Densest packings on the honeycomb lattice that avoid given separations

The infinite honeycomb lattice consists of the integer points (x, y) with x − y not divisible by 3, with metric R² = x² + xy + y². Each site has an occupation n = 0 or 1. Pairs fall into symmetry classes, and no two particles may form a pair of an excluded class.

class | R² | example | pairs per site
1 | 1 | (1,0) to (0,1) | 3/2
2 | 3 | (2,0) to (0,1) | 3
3 | 4 | (−1,0) to (1,0) | 3/2
5 | 9 | (−2,0) to (1,0) | 3
7 | 13 | (4,0) to (0,1) | 3
9 | 19 | (−2,0) to (1,2) | 3

Bound the greatest density θ of this hard-core gas, over all configurations, when the excluded classes are {1, 2, 3, 5}, {1, 2, 3, 5, 7} or {1, 2, 3, 5, 7, 9}.

An inequality that holds in every state of a small cluster can be averaged over all the cluster's symmetry images. That makes it a linear constraint on θ = ⟨n⟩ in any configuration, periodic or not. Below, a, b, c, … are the values on a cluster's sites, in order, and brackets give the classes of their pairs.

Excluding {1, 2, 3, 5}.
On the pair a (1,0), b (0,1) [excluded], ⟨(1−a)(1−b)⟩ = 1 − 2θ ≥ 0. Hence θ ≤ 1/2.
On the triangle a (1,0), b (2,0), c (0,1) [all pairs excluded], only one particle fits, so 1 − 3θ ≥ 0. Hence θ ≤ 1/3.
On the regular hexagon a (1,0), b (2,0), c (0,1), d (2,1), e (0,2), f (1,2) [all pairs excluded], only one particle fits, so 1 − 6θ ≥ 0. Hence θ ≤ 1/6.
With particles only where 4x − y ≡ 1, 8 mod 18 (12-site cell), θ = 1/6 is attained.

Excluding {1, 2, 3, 5, 7}.
On a (2,−3), b (0,−2), c (2,−2), d (3,−2), e (0,−1), f (1,−1), g (3,−1), k (4,−1), l (−1,0), m (2,0), o (−1,1), p (0,1), r (2,1), s (3,1), t (−2,2), u (0,2), v (1,2), w (−1,3), add these lines, whose means follow the arrows:
  −2(a + b + k + s + t + w) − 6(d + f + l + m + p + v) − 11(c + e + g + o + r + u) → −114θ
  cl + de + dr + gv + lu + ov − (cp + em + fr + fu + gp + mo) → 0, in a further class 4, with R² = 7
  8(cu + er + go) + 2(ap + bm + fs + fw + kp + mt) − 12(ak + bt + sw) → 0, in a further class 6, with R² = 12
Over 118 allowed states the least sum is −18, so 3 − 19θ ≥ 0. Hence θ ≤ 3/19.
With particles only where 7x − y ≡ 1, 11, 23, 28, 41, 46 mod 57 (38-site √19×√19 cell), θ = 3/19 is attained.

Excluding {1, 2, 3, 5, 7, 9}. The bound θ ≤ 3/19 still holds.
With the same packing, θ = 3/19 is attained.

excluded classes | sites in the largest cluster that the bound uses | upper bound | packing's density | gap relative to that density
{1, 2, 3, 5} | 6 | 1/6 | 1/6 | 0
{1, 2, 3, 5, 7} | 18 | 3/19 | 3/19 | 0
{1, 2, 3, 5, 7, 9} | 18 | 3/19 | 3/19 | 0